Local energies for the quantum Fredrickson–Andersen model on the complete bipartite graph of 2 + 4 sites

The bonds ⟨ij⟩ are 1–3, 1–4, 1–5, 1–6, 2–3, 2–4, 2–5, 2–6. Each site is 0 or 1 (excited, at energy δ), and at least one is excited. A site flips with amplitude −g times its number of excited neighbours. Enclose the lowest eigenvalue E₀ for
  (a) g = 1; δ = 1 on sites 1, 2 and 3 elsewhere
  (b) g = 3; δ = 8

Bounds are rounded outwards (lower ones down, upper ones up). Percentages come from the rounded numbers as printed.

(a) No off-diagonal element is positive, so by Perron–Frobenius some ground state is nonnegative and has every symmetry. Up to the site permutations (3 4 5 6), (1 2) and (3 4), the amplitudes (with their weights) are ψ₁ on 100000 (2), ψ₂ on 001000 (4), ψ₃ on 110000 (1), ψ₄ on 101000 (8), ψ₅ on 001100 (6), ψ₆ on 111000 (4), ψ₇ on 101100 (12), ψ₈ on 001110 (4), ψ₉ on 111100 (6), ψ₁₀ on 101110 (8), ψ₁₁ on 001111 (1), ψ₁₂ on 111110 (4), ψ₁₃ on 101111 (2), ψ₁₄ on 111111 (1). The weight w counts the configurations that share an amplitude. H is symmetric for the squared norm Σ wψ², and ⟨H⟩ = Σ wψ(Hψ)/Σ wψ². On the amplitudes, H acts as
  (Hψ)₁ = ψ₁ − 4ψ₄
  (Hψ)₂ = 3ψ₂ − 2ψ₄
  (Hψ)₃ = 2ψ₃ − 8ψ₆
  (Hψ)₄ = −ψ₁ − ψ₂ + 4ψ₄ − ψ₆ − 3ψ₇
  (Hψ)₅ = 6ψ₅ − 4ψ₇
  (Hψ)₆ = −2ψ₃ − 2ψ₄ + 5ψ₆ − 6ψ₉
  (Hψ)₇ = −2ψ₄ − 2ψ₅ + 7ψ₇ − 2ψ₉ − 2ψ₁₀
  (Hψ)₈ = 9ψ₈ − 6ψ₁₀
  (Hψ)₉ = −4ψ₆ − 4ψ₇ + 8ψ₉ − 4ψ₁₂
  (Hψ)₁₀ = −3ψ₇ − 3ψ₈ + 10ψ₁₀ − 3ψ₁₂ − ψ₁₃
  (Hψ)₁₁ = 12ψ₁₁ − 8ψ₁₃
  (Hψ)₁₂ = −6ψ₉ − 6ψ₁₀ + 11ψ₁₂ − 2ψ₁₄
  (Hψ)₁₃ = −4ψ₁₀ − 4ψ₁₁ + 13ψ₁₃ − 4ψ₁₄
  (Hψ)₁₄ = −8ψ₁₂ − 8ψ₁₃ + 14ψ₁₄
The row sums are −3, 1, −6, −2, 2, −5, −1, 3, −4, 0, 4, −3, 1, −2, so E₀ ≥ −6 (Gershgorin).

For any positive ψ, the lowest level is a weighted average of the entry-by-entry ratios Hψ/ψ, as the overlap of ψ with that nonnegative ground state shows. So the least ratio is a lower bound (Barta), while ⟨H⟩ is an upper bound. ψ = (1, 1, 4, 1, 1, 3, 1, 1, 2, 1, 1, 2, 1, 2) gives Hψ = (−3, 1, −16, −4, 2, −7, −3, 3, −8, −3, 4, 0, −3, 4), with ratios of about −3, 1, −4, −4, 2, −2.33, −3, 3, −4, −3, 4, 0, −3, 2. The least gives E₀ ≥ −4, and ⟨H⟩ = (−6 + 4 − 64 − 32 + 12 − 84 − 36 + 12 − 96 − 24 + 4 − 6 + 8)/(2 + 4 + 16 + 8 + 6 + 36 + 12 + 4 + 24 + 8 + 1 + 16 + 2 + 4) = −28/13 ≤ −2.1538.

ψ = (5, 2, 19, 5, 2, 12, 4, 2, 8, 3, 2, 6, 3, 5) gives Hψ = (−15, −4, −58, −11, −4, −36, −8, 0, −24, −9, 0, −10, −1, −2), with ratios of about −3, −2, −3.05, −2.2, −2, −3, −2, 0, −3, −3, 0, −1.67, −0.33, −0.4. The least gives E₀ ≥ −58/19 ≥ −3.0527, and ⟨H⟩ = (−150 − 32 − 1102 − 440 − 48 − 1728 − 384 − 1152 − 216 − 240 − 6 − 10)/(50 + 16 + 361 + 200 + 24 + 576 + 192 + 16 + 384 + 72 + 4 + 144 + 18 + 25) = −918/347 ≤ −2.6455.

Hence −3.0527 ≤ E₀ ≤ −2.6455, a gap of 11% of the trial energy's depth below the best unsymmetrized configuration (at 1). Numerically (uncertified) E₀ ≈ −2.7227, so the lower bound has 81% of the slack.

(b) Now
  (Hψ)₁ = 8ψ₁ − 12ψ₄
  (Hψ)₂ = 8ψ₂ − 6ψ₄
  (Hψ)₃ = 16ψ₃ − 24ψ₆
  (Hψ)₄ = −3ψ₁ − 3ψ₂ + 16ψ₄ − 3ψ₆ − 9ψ₇
  (Hψ)₅ = 16ψ₅ − 12ψ₇
  (Hψ)₆ = −6ψ₃ − 6ψ₄ + 24ψ₆ − 18ψ₉
  (Hψ)₇ = −6ψ₄ − 6ψ₅ + 24ψ₇ − 6ψ₉ − 6ψ₁₀
  (Hψ)₈ = 24ψ₈ − 18ψ₁₀
  (Hψ)₉ = −12ψ₆ − 12ψ₇ + 32ψ₉ − 12ψ₁₂
  (Hψ)₁₀ = −9ψ₇ − 9ψ₈ + 32ψ₁₀ − 9ψ₁₂ − 3ψ₁₃
  (Hψ)₁₁ = 32ψ₁₁ − 24ψ₁₃
  (Hψ)₁₂ = −18ψ₉ − 18ψ₁₀ + 40ψ₁₂ − 6ψ₁₄
  (Hψ)₁₃ = −12ψ₁₀ − 12ψ₁₁ + 40ψ₁₃ − 12ψ₁₄
  (Hψ)₁₄ = −24ψ₁₂ − 24ψ₁₃ + 48ψ₁₄
The row sums are −4, 2, −8, −2, 4, −6, 0, 6, −4, 2, 8, −2, 4, 0, so E₀ ≥ −8.

ψ = (2, 1, 5, 2, 2, 4, 2, 2, 3, 2, 2, 3, 2, 3) gives Hψ = (−8, −4, −16, −7, 8, 0, −6, 12, −12, −5, 16, 12, −4, 24), with ratios −4, −4, −3.2, −3.5, 4, 0, −3, 6, −4, −2.5, 8, 4, −2, 8. The least gives E₀ ≥ −4, and ⟨H⟩ = (−32 − 16 − 80 − 112 + 96 − 144 + 96 − 216 − 80 + 32 + 144 − 16 + 72)/(8 + 4 + 25 + 32 + 24 + 64 + 48 + 16 + 54 + 32 + 4 + 36 + 8 + 9) = −64/91 ≤ −0.7032.

ψ = (10, 5, 16, 8, 4, 12, 6, 4, 9, 5, 3, 7, 4, 6) gives Hψ = (−16, −8, −32, −7, −8, −18, −12, 6, −12, −5, 0, −8, −8, 24), with ratios of about −1.6, −1.6, −2, −0.875, −2, −1.5, −2, 1.5, −1.33, −1, 0, −1.14, −2, 4. The least gives E₀ ≥ −2, and ⟨H⟩ = (−320 − 160 − 512 − 448 − 192 − 864 − 864 + 96 − 648 − 200 − 224 − 64 + 144)/(200 + 100 + 256 + 512 + 96 + 576 + 432 + 64 + 486 + 200 + 9 + 196 + 32 + 36) = −4256/3195 ≤ −1.3320.

Hence −2 ≤ E₀ ≤ −1.3320, a gap of 7.2% of the trial energy's depth below the best unsymmetrized configuration (at 8). Numerically E₀ ≈ −1.3621, so the lower bound has 95% of the slack.